CN¹²⁺ at a bond length of 0.8: from a local energy fitted at a few configurations to a proof

An electron moves around two fixed nuclei on the z axis: A, of charge 7, at z = −0.4, and B, of charge 6, at z = 0.4. Its distances are a from A and b from B. E is the ground-state energy. In atomic units, without the constant Coulomb energy between A and B,
  H = −∇²/2 + V, with V = −7/a − 6/b.
A large variational calculation gives E ≈ −32.1574 (computed), and the continuum starts at 0. The task is to prove a lower bound without a basis set.

Use the prolate spheroidal coordinates λ = 5(a + b)/4 and μ = 5(a − b)/4, and let p = λ² − μ², so that λ ≥ 1, −1 ≤ μ ≤ 1 and V = 5μ/(2p) − 65λ/(2p). The lowest state is unique and has no nodes, so it is a function of λ and μ. With Δ = ∇²,
  |∇λ|² = 25(λ² − 1)/(4p), |∇μ|² = 25(1 − μ²)/(4p), ∇λ·∇μ = 0, Δλ = 25λ/(2p), Δμ = −25μ/(2p).

The local energy of φ = exp(−S) is
  W = Hφ/φ = V + ΔS/2 − |∇S|²/2.
For any state ψ of this form, integration by parts gives ⟨ψ|H − W|ψ⟩ = ∫|∇ψ − ψ∇φ/φ|²/2 ≥ 0, so E ≥ inf W (Barta's inequality). Here S must be finite inside the region. It may have cusps, but no kink across a surface, which would add a delta function to W. It is easy to choose the coefficients that maximize the lowest W on a sample of configurations, but that proves nothing, since the optimum tends to push W down wherever it is not sampled. So minimize W numerically to find a counterexample, a simple configuration where W is lower, add it to the sample, and optimize again. The coefficients are rounded one at a time, optimizing the rest again. Rounding can lower W a little. The final bound is a round number just below inf W, and its gap to E comes from the printed numbers. Where W can diverge, the constraint is that its leading coefficient is not negative. Limits are for ε → 0⁺.

Take S = αλ + βμ + γ ln(3 − μ) + δ ln(0.5 + μ²), for which
  W = −25α²(λ² − 1)/(8p) + 5(5α − 26)λ/(4p) + 5(2 − 5β)μ/(4p) + 25δ(1 − μ²)/(4p(0.5 + μ²)) − 25δμ²/(2p(0.5 + μ²)) − 25δμ²(1 − μ²)/(2p(0.5 + μ²)²) + 25γμ/(4p(3 − μ)) − 25γ(1 − μ²)/(8p(3 − μ)²) − 25(1 − μ²)(β + 2δμ/(0.5 + μ²) − γ/(3 − μ))²/(8p).
The last two terms of S were picked by scanning about 35 simple ones, with constants sized from the variational wave function. That scan already optimized S over all configurations, and proved E ≥ −32.71 with
  S = 2.92λ + 4.667μ + 11.4 ln(3 − μ) − 0.67 ln(0.5 + μ²).
Here the coefficients are found again from a sample, and the known optimum's gap to E sets how finely to round, and when to stop.

Begin with a sample of typical configurations, drawn at random from the variational wave function and moved to the nearest points of a coarse grid:
  λ = 1.04, μ = −0.5 (0.22 from A): W ≈ −42.148 + 7.8163α + 3.7578β − 1.3037γ − 2.5052δ − (0.55375α)² − (1.6788β − 0.47966γ − 2.2384δ)²
  λ = 1.6, μ = −1 (on the axis, 0.24 from A): W = −25α²/8 + 250α/39 + 625β/156 − 625γ/624 − 625δ/117 − 2725/78
  λ = 1.1, μ = −1 (on the axis, 0.040 from A): W = −25α²/8 + 1375α/42 + 625β/21 − 625γ/84 − 2500δ/63 − 1275/7
  λ = 1.4, μ = −1 (on the axis, 0.16 from A): W = −25α²/8 + 875α/96 + 625β/96 − 625γ/384 − 625δ/72 − 50
  λ = 1.2, μ = −1 (on the axis, 0.080 from A): W ≈ −94.3 + 17α + 14.2β − 3.55γ − 18.9δ − (1.77α)²
  λ = 1, μ = −0.5 (between A and B, 0.20 from A): W ≈ −45 + 8.3333α + 4.1667β − 1.4456γ − 2.7778δ − (1.7678β − 0.50508γ − 2.357δ)²
  λ = 1.6, μ = −0.5 (0.44 from A): W ≈ −23.052 + 4.329α + 1.3528β − 0.46934γ − 0.90188δ − (1.4527α)² − (1.0073β − 0.28779γ − 1.343δ)²
  λ = 1.2, μ = −0.5 (0.28 from A): W ≈ −33.824 + 6.3025α + 2.6261β − 0.91108γ − 1.7507δ − (1.0749α)² − (1.4034β − 0.40097γ − 1.8712δ)²
  λ = 1.4, μ = 0 (in the midplane): W ≈ −23.214 + 4.4643α − 0.17715γ + 6.3776δ − (1.2372α)² − (1.2627β − 0.4209γ)²
The last four were added one at a time, because the fits to smaller samples gave huge coefficients.

Round 1. The best coefficients for the sample are about δ = 4.7, γ = 66.8, β = 26.082 and α = 2.56, and the lowest W in it is then −26.91. That is above the computed E, so W must be lower somewhere else.
A counterexample is λ = 1, μ = 1 − ε (at B), where
  εW → 25α/8 − 25β/8 + 25γ/16 − 25δ/6 − 15.
With these coefficients that is −3.7, so W → −∞. Add it to the sample.

Round 2. The best coefficients for the sample are about δ = 4.5, γ = 69, β = 26.32 and α = 2.62, and the lowest W in it is then −27.59. That is above the computed E, so W must be lower somewhere else.
A counterexample is λ = 1, μ = 0.5 (between A and B, 0.20 from B), where
  W ≈ −41.67 + 8.333α − 4.167β + 1.167γ − 2.778δ − (1.768β − 0.7071γ + 2.357δ)².
With these coefficients that is −131. Add it to the sample.

Round 3. The best coefficients for the sample are about δ = 0.518, γ = 29, β = 10.786 and α = 2.83, and the lowest W in it is then −30.71. That is above the computed E, so W must be lower somewhere else.
A counterexample is λ = 1, μ = 0.8 (between A and B, 0.080 from B), where
  W ≈ −84.722 + 17.361α − 13.889β + 5.6675γ − 20.166δ − (1.7678β − 0.80353γ + 2.4811δ)².
With these coefficients that is −40.19. Add it to the sample.

Round 4. The best coefficients for the sample are about δ = −0.23, γ = 19.6, β = 7.363 and α = 2.9, and the lowest W in it is then −31.83. That is above the computed E, so W must be lower somewhere else.
A counterexample is λ = 1, μ = −0.9 (between A and B, 0.040 from A), where
  W ≈ −182.89 + 32.895α + 29.605β − 7.7966γ − 41.808δ − (1.7678β − 0.45327γ − 2.429δ)².
With these coefficients that is −34.71. Add it to the sample.

Round 5. The best coefficients for the sample are about δ = −0.23, γ = 16.2, β = 6.53 and α = 2.943, and the lowest W in it is then −32.10. That is above the computed E, so W must be lower somewhere else.
A counterexample is λ = 1, μ = 0.97 (between A and B, 0.012 from B), where
  W ≈ −508.88 + 105.75α − 102.58β + 49.774γ − 139.44δ − (1.7678β − 0.87082γ + 2.3801δ)².
With these coefficients that is −38.77. Add it to the sample.

Round 6. The best coefficients for the sample are about δ = −0.2, γ = 17, β = 6.78 and α = 2.947, and the lowest W in it is then −32.12. That is above the computed E, so W must be lower somewhere else.
A counterexample is λ = 1, μ = 0.9 (between A and B, 0.040 from B), where
  W ≈ −159.21 + 32.895α − 29.605β + 13.389γ − 41.808δ − (1.7678β − 0.84179γ + 2.429δ)².
With these coefficients that is −34.92. Add it to the sample.

Round 7. The best coefficients for the sample are about δ = −0.27, γ = 16.7, β = 6.6 and α = 2.945, and the lowest W in it is then −32.13.
A counterexample is λ = 1.1, μ = −0.8 (0.12 from A), where
  W ≈ −66.228 + 12.061α + 8.7719β − 2.4451γ − 12.737δ − (1.073α)² − (1.4049β − 0.3697γ − 1.9718δ)².
With these coefficients that is −33.37. Add it to the sample.

Round 8. The best coefficients for the sample are about δ = −0.6, γ = 12, β = 4.92 and α = 2.95, and the lowest W in it is then −32.60.
A counterexample is λ = 1.2, μ = 1 (on the axis, 0.080 from B), where
  W = −25α²/8 + 375α/22 − 625β/44 + 625γ/88 − 625δ/33 − 1825/22.
With these coefficients that is −33.16. Add it to the sample.

Round 9. The best coefficients for the sample are about δ = −0.61, γ = 12.1, β = 4.932 and α = 2.95, and the lowest W in it is then −32.60.
A counterexample is λ = 1.2, μ = −0.8 (0.16 from A), where
  W ≈ −51.25 + 9.375α + 6.25β − 1.742γ − 9.075δ − (1.311α)² − (1.186β − 0.3121γ − 1.664δ)².
With these coefficients that is −32.81. Add it to the sample.

Round 10. The best coefficients for the sample are about δ = −0.67, γ = 11.33, β = 4.649 and α = 2.91, and the lowest W in it is then −32.69.
A counterexample is λ = 1.1, μ = 0.98 (0.048 from B), where
  W ≈ −133.413 + 27.5441α − 24.5393β + 12.0266γ − 33.1482δ − (1.62148α)² − (0.704126β − 0.348577γ + 0.945006δ)².
With these coefficients that is −32.85. Add it to the sample.

Round 11. The best coefficients for the sample are about δ = −0.68, γ = 11.4, β = 4.653 and α = 2.91, and the lowest W in it is then −32.69.
No configuration is much lower now. With S = 2.91λ + 4.653μ + 11.4 ln(3 − μ) − 0.68 ln(0.5 + μ²), the inequality W ≥ −32.75, with its denominators cleared, was verified rigorously for all configurations by Bernstein subdivision. That proves E ≥ −32.75, which leaves a gap of 0.59 to the computed E. This bound is worse than the −32.71 that the scan had already proved. Without rounding, the lowest W in the sample could reach −32.69 (computed). So no coefficients can give more than about that, and the rest of the gap needs more terms.